Two electrons in an elliptic quantum dot

Two electrons in a trap with frequencies 1 and 1.5 have the relative Hamiltonian H = p² + ¼[x² + 2.25y²] + λ/r on ℝ², in oscillator units, with λ = 9. E₁ ≤ E₂ ≤ … are its triplet levels that are even in x and odd in y.

Bounds, including ρ, are rounded outwards (lower ones down, upper ones up). Gaps come from the printed numbers.

At λ = 0, the levels (i + ½) + 1.5(j + ½), with i even and j odd, begin with 2.75 at (0, 1), 4.75 at (2, 1), 5.75 at (0, 3), 6.75 at (4, 1), 7.75 at (2, 3), 8.75 at (0, 5), 8.75 at (6, 1), 9.75 at (4, 3) and 10.75 at (2, 5). The tangent 9/r ≥ 13.5/2.67 − 4.5r²/2.67³ takes 0.94567 off each squared trap frequency, leaving modes 0.2331 and 1.1421. So E₁ ≥ 6.885 from 5.0562 + 0.5 × 0.2331 + 1.5 × 1.1421 and E₂ ≥ 7.352 from 5.0562 + 2.5 × 0.2331 + 1.5 × 1.1421.

Trial functions are rᵏ sin lθ exp(−0.3r²), with θ the angle from the x axis and |l| ≤ k ≤ D. H sends rᵏ to (l² − k²)rᵏ⁻² + λrᵏ⁻¹ + (1.2k + 1.2)rᵏ + (0.2025 − 0.3125 cos²θ)rᵏ⁺², and between l = 1, 3 and 5, cos²θ has diagonal 1/4, 1/2, 1/2 and couplings 1/4 and 1/4.

Levels rise with λ, and if Eₙ₊₁ ≥ ρ, a state with mean η < ρ and variance σ² proves Eₙ ≥ η − σ²/(ρ − η). So start from E₉ ≥ 10.75, and raise λ while the Ritz value of E₈ (D = 28) stays under that.
λ | Ritz values just below η | η − σ²/(ρ − η) | from here on
2.75 | 7.82, 8.83, 9.69, 10.13 | 10.6936 − (2.2×10⁻¹⁴)/(10.75 − 10.6936) | E₈ ≥ 10.693
3.75 | 7.77, 8.21, 9.21, 10.03 | 10.5799 − (4.8×10⁻¹⁵)/(10.693 − 10.5799) | E₇ ≥ 10.579
5.25 | 7.04, 8.43, 8.80, 9.77 | 10.5218 − (3.2×10⁻¹⁴)/(10.579 − 10.5218) | E₆ ≥ 10.521
7 | 6.68, 7.75, 9.12, 9.50 | 10.4062 − (2.5×10⁻¹⁶)/(10.521 − 10.4062) | E₅ ≥ 10.406
9 | 7.53, 8.55, 9.83 | 10.2728 − (6.8×10⁻¹⁶)/(10.406 − 10.2728) | E₄ ≥ 10.272

At λ = 9, take ρ = 10.272. On the lowest three Ritz vectors, each negative eigenvalue μ of H − ρ against (H − ρ)² gives one of Lehmann's lower bounds ρ + 1/μ, from E₃ down. E₁'s gap is relative to its Coulomb shift 4.78.
D | functions | E₃ | E₂ | E₁ | σ² for E₁ | gap | time
4 | 6 | [8.50, 10.35] | [7.52, 8.83] | ≤ 7.589 | 0.14 | – | 20 ms
6 | 12 | [8.95, 9.97] | [8.41, 8.59] | [7.526, 7.538] | 0.020 | 0.25% | 9 ms
8 | 20 | [9.63, 9.86] | [8.5378, 8.5476] | [7.53268, 7.53324] | 0.0014 | 0.012% | 20 ms
12 | 42 | [9.8281, 9.8299] | [8.545032, 8.545058] | [7.53303389, 7.53303472] | 2.2×10⁻⁶ | 1.7×10⁻⁵% | 20 ms
16 | 72 | [9.8297568, 9.8297601] | [8.545053593, 8.545053621] | [7.533034517, 7.533034519] | 1.6×10⁻⁹ | 4.2×10⁻⁸% | 40 ms
Neither 4.75 nor 7.352 could have served as Temple's ρ for E₁. E₁'s trial state has weights 0.7126, 0.2656, 0.0209, 0.0009 in l = 1, 3, 5, 7, and under 0.0001 in each other l.